Bounds on the charge dispersion of a superconducting island with Josephson energy −4 cos φ − 12 cos 2φ + 25 cos 3φ − 20 cos 6φ

A superconducting island has H = 4(n − g)² + V in units of its charging energy e²/2C, with V = −4 cos φ − 12 cos 2φ + 25 cos 3φ − 20 cos 6φ. The phase φ has period 2π, and n = −i d/dφ counts Cooper pairs, with no cut-off. The offset charge is g. Bound the charge dispersion, Δ, which is the ground energy at g = ½ minus that at g = 0.

Bounds, including derived ones, are rounded outwards (lower ones down, upper ones up). The relative width of Δ's interval comes from the printed numbers.

Gauging g away makes ψ periodic at g = 0 and antiperiodic at g = ½. Let E₀ be the lowest periodic level, and E₊ and E₋ the lowest even and odd antiperiodic ones, so that Δ = min(E₊, E₋) − E₀. In z = cos φ, V = −640z⁶ + 960z⁴ + 100z³ − 384z² − 79z + 32. Each of these states has the sign of a known function G, so μₜ = ∫zᵗ Gψ dφ are moments of a positive measure (Handy and Bessis). Write (H − E)Gh = GR, with primes for d/dz. Then ∫GRψ = 0 for h = zᵗ is their recursion, and their Hankel minors are nonnegative.
For E₀, with G = 1 and μ₀ = 1:
  R = (4z² − 4)h″ + 4zh′ + (−640z⁶ + 960z⁴ + 100z³ − 384z² − 79z + 32 − E)h
  −640μₜ₊₆ + 960μₜ₊₄ + 100μₜ₊₃ − 384μₜ₊₂ − 79μₜ₊₁ + [4(t² + 8) − E]μₜ − 4t(t − 1)μₜ₋₂ = 0
  μ₆ = (32 − E − 79μ₁ − 384μ₂ + 100μ₃ + 960μ₄)/640
  μ₇ = (36μ₁ − Eμ₁ − 79μ₂ − 384μ₃ + 100μ₄ + 960μ₅)/640
  μ₈ = (80 − 3E − 237μ₁ − 1056μ₂ − 2Eμ₂ + 142μ₃ + 2112μ₄ + 200μ₅)/1280
  μ₄μ₆ − μ₅² = (32μ₄ − Eμ₄ − 79μ₁μ₄ − 384μ₂μ₄ + 100μ₃μ₄ + 960μ₄² − 640μ₅²)/640 ≥ 0
For E₊, with G = cos(φ/2) and μ₀ = 1:
  R = (4z² − 4)h″ + (8z − 4)h′ + (−640z⁶ + 960z⁴ + 100z³ − 384z² − 79z + 33 − E)h
  −640μₜ₊₆ + 960μₜ₊₄ + 100μₜ₊₃ − 384μₜ₊₂ − 79μₜ₊₁ + [(4t² + 4t + 33) − E]μₜ − 4tμₜ₋₁ − 4t(t − 1)μₜ₋₂ = 0
  μ₆ = (33 − E − 79μ₁ − 384μ₂ + 100μ₃ + 960μ₄)/640
  μ₇ = (−4 + 41μ₁ − Eμ₁ − 79μ₂ − 384μ₃ + 100μ₄ + 960μ₅)/640
  μ₈ = (83 − 3E − 253μ₁ − 1038μ₂ − 2Eμ₂ + 142μ₃ + 2112μ₄ + 200μ₅)/1280
  μ₄μ₆ − μ₅² = (33μ₄ − Eμ₄ − 79μ₁μ₄ − 384μ₂μ₄ + 100μ₃μ₄ + 960μ₄² − 640μ₅²)/640 ≥ 0
For E₋, with G = sin(φ/2) and μ₀ = 1:
  R = (4z² − 4)h″ + (8z + 4)h′ + (−640z⁶ + 960z⁴ + 100z³ − 384z² − 79z + 33 − E)h
  −640μₜ₊₆ + 960μₜ₊₄ + 100μₜ₊₃ − 384μₜ₊₂ − 79μₜ₊₁ + [(4t² + 4t + 33) − E]μₜ + 4tμₜ₋₁ − 4t(t − 1)μₜ₋₂ = 0
  μ₆ = (33 − E − 79μ₁ − 384μ₂ + 100μ₃ + 960μ₄)/640
  μ₇ = (4 + 41μ₁ − Eμ₁ − 79μ₂ − 384μ₃ + 100μ₄ + 960μ₅)/640
  μ₈ = (83 − 3E − 221μ₁ − 1038μ₂ − 2Eμ₂ + 142μ₃ + 2112μ₄ + 200μ₅)/1280
  μ₄μ₆ − μ₅² = (33μ₄ − Eμ₄ − 79μ₁μ₄ − 384μ₂μ₄ + 100μ₃μ₄ + 960μ₄² − 640μ₅²)/640 ≥ 0

An h with R > 0 contradicts this, and so excludes E. For G = sin(φ/2) and E = −20,
  h = z⁸ + z⁷ − z⁶ − 1.5z⁵ − 0.2z⁴ + 0.5z³ + 0.5z² + 0.29z + 0.103
  h′ = 8z⁷ + 7z⁶ − 6z⁵ − 7.5z⁴ − 0.8z³ + 1.5z² + z + 0.29
  h″ = 56z⁶ + 42z⁵ − 30z⁴ − 30z³ − 2.4z² + 3z + 1
  R = −640z¹⁴ − 640z¹³ + 1600z¹² + 2020z¹¹ − 1116z¹⁰ − 2323z⁹ − 16z⁸ + 1238.4z⁷ + 242.38z⁶ − 299.3z⁵ − 40.22z⁴ + 26.74z³ − 8.362z² + 1.553z + 2.619
R is positive for −1 < z < 1, with minimum 0.010 at z ≈ −0.903. As h > 0 too, the local energy E + R/h exceeds E, and E₋ > −20 (Barta).
The table has the best bounds found as more moments are used, each with an exactly checked h. Diagonalization guides the search for E.

moments up to | E₀ | E₊ | E₋ | Δ | seconds
z⁶ | [−53.2, 36.2] | [−52.1, 37.2] | [−52.2, 37.4] | ≤ 90.4 | 0.2
z⁸ | [−41.3, 16.6] | [−42.9, 16.6] | [−36.9, 25.6] | ≤ 57.9 | 0.1
z¹⁰ | [−33.6, 16.2] | [−23.0, 16.0] | [−33.3, 20.9] | ≤ 49.6 | 0.2
z¹² | [−23.4, −3.7] | [−14.8, 8.1] | [−22.8, −0.8] | ≤ 22.6 | 0.2
z¹⁶ | [−18.2, −15.5] | [−10.9, −8.1] | [−17.8, −15.9] | ≤ 2.3 | 0.2
z²⁰ | [−16.95, −16.74] | [−9.68, −9.56] | [−16.91, −16.77] | ≤ 0.18 | 0.4
z²⁴ | [−16.848, −16.837] | [−9.6175, −9.6131] | [−16.8448, −16.8383] | ≤ 0.0097 | 0.6
z²⁸ | [−16.84241, −16.84201] | [−9.61549, −9.61510] | [−16.84172, −16.84147] | [0.00029, 0.00094] | 0.9
z³² | [−16.842216, −16.842204] | [−9.6153004, −9.6152937] | [−16.8415981, −16.8415914] | [0.0006059, 0.0006246] | 1
z⁴⁰ | [−16.842210210, −16.842210203] | [−9.615296918, −9.615296912] | [−16.841594812, −16.841594808] | [0.000615391, 0.000615402] | 3

The last interval for Δ has a width of 1.8×10⁻⁵ times its midpoint. At g = ½ the ground state is odd about φ = 0 in this gauge, and the first excitation energy lies in [7.22629789, 7.22629790].

The same method gives Δ as the capacitance is scaled, with V and the unit of energy kept. The factors 2 and 3 were not tried, as diagonalization gives too small a Δ there.

factor | Δ
0.5 | [0.34092, 0.34108]
1 | [0.000615391, 0.000615402]